Smearing bounds for a quantum plasma of three species

Point charges Z fill space on a rigid background of charge density −3/(4πr_s³), with Coulomb forces, in Hartree units. We bound the ground-state energy per particle, ε, at r_s = 0.06, 0.4, 3 and 4.

Species | Fixed share | Z | Mass | Statistics
A | 0.3 | 2 | 1 | Fermi, one flavour
B | 0.1 | 3 | 3 | Fermi, two flavours
C | 0.6 | 4 | 5 | Bose

Bounds are rounded outwards (lower ones down, upper ones up), and each species' trial energy is rounded up. Gaps come from the printed numbers.

Following Lieb and Narnhofer, smear each charge over a radius R, with a share Q(y) of it within yR. By Newton's theorem that lowers the repulsion, and with the self-energies Z²α/R added the electrostatic energy is positive. Here α = (1 + ∫₀¹Q²/y² dy)/2. The background costs ZβR²/(2r_s³) more, with β = ∫₀¹y² dQ. The best R = r_s∛(Zα/β) bounds the potential energy by −cZ^(5/3)/r_s, where c = (3/2)∛(α²β).

(a) The density ∝ y(1 + 3y³) has Q = (7/19)y⁴ + (12/19)y⁷, so Q²/y² = (49/361)y⁶ + (168/361)y⁹ + (144/361)y¹². Then 2α = 1 + 7/361 + 84/1805 + 144/4693 = 25732/23465, and β = 14/57 + 28/57 = 14/19. So ∛(α/β) = 0.9062 and c ≤ 0.9077.

(b) The density ∝ (1 + 4y³)(1 − y³)/y² has Q = (28/33)y + (7/11)y⁴ − (16/33)y⁷, so Q²/y² = 784/1089 + (392/363)y³ − (455/1089)y⁶ − (224/363)y⁹ + (256/1089)y¹². Then 2α = 1 + 784/1089 + 98/363 − 65/1089 − 112/1815 + 256/14157 = 14838/7865, and β = 28/99 + 14/33 − 112/297 = 98/297. So ∛(α/β) = 1.419 and c ≤ 0.9970.

(c) The density ∝ y²(1 + 2y)(1 − y)² has Q = (28/3)y⁵ − 20y⁷ + (35/3)y⁸, so Q²/y² = (784/9)y⁸ − (1120/3)y¹⁰ + (1960/9)y¹¹ + 400y¹² − (1400/3)y¹³ + (1225/9)y¹⁴. Then 2α = 1 + 784/81 − 1120/33 + 490/27 + 400/13 − 100/3 + 245/27 = 16190/11583, and β = 20/3 − 140/9 + 28/3 = 4/9. So ∛(α/β) = 1.163 and c ≤ 0.9015.

The uniform ball has α = β = 3/5 and c = 9/10, the best of these. Here ⟨Z^(5/3)⟩ = 0.3 × 3.17480 + 0.1 × 6.24025 + 0.6 × 10.0794 = 7.62411, which one radius for all would raise to ∛(⟨Z²⟩²⟨Z⟩) = ∛(11.7² × 3.3) = 7.67294. Ideal Fermi seas bound the kinetic energy by (0.3 × 0.354624 + 0.1 × 0.0357997)/r_s² = 0.109967/r_s². From above, fermions take the best of a Fermi sea, a polarized one and a polarized determinant of Gaussians on a bcc lattice while bosons take a Bogoliubov state or a bcc crystal of Gaussians. The species are either mixed but independent, or apart in neutral domains, and the table has each one's energy per particle.

r_s | 0.06 | 0.4 | 3 | 4
ε ≥, uniform balls of one radius | −84.6 | −16.58 | −2.290 | −1.720
ε ≥, (a) | −84.8 | −16.62 | −2.295 | −1.724
ε ≥, (b) | −96.2 | −18.32 | −2.522 | −1.894
ε ≥, (c) | −84.1 | −16.50 | −2.279 | −1.712
ε ≥, uniform balls with R ∝ ∛Z | −83.9 | −16.47 | −2.276 | −1.709
A mixed | 81.3 (sea) | −0.37 (sea) | −0.362 (crystal) | −0.289 (crystal)
B mixed | −11.4 (sea) | −4.49 (crystal) | −0.750 (crystal) | −0.571 (crystal)
C mixed | −58.7 (crystal) | −15.76 (crystal) | −2.486 (crystal) | −1.887 (crystal)
ε ≤, mixed | −11.9 | −10.01 | −1.675 | −1.276
A apart | 276.4 (sea) | 2.33 (sea) | −0.542 (crystal) | −0.446 (crystal)
B apart | 1.6 (sea) | −8.08 (crystal) | −1.574 (crystal) | −1.209 (crystal)
C apart | −61.1 (crystal) | −17.25 (crystal) | −2.751 (crystal) | −2.089 (crystal)
ε ≤, apart | 46.5 | −10.45 | −1.970 | −1.508
best gap/(0.9⟨Z^(5/3)⟩/r_s) | 63% | 35% | 13% | 12%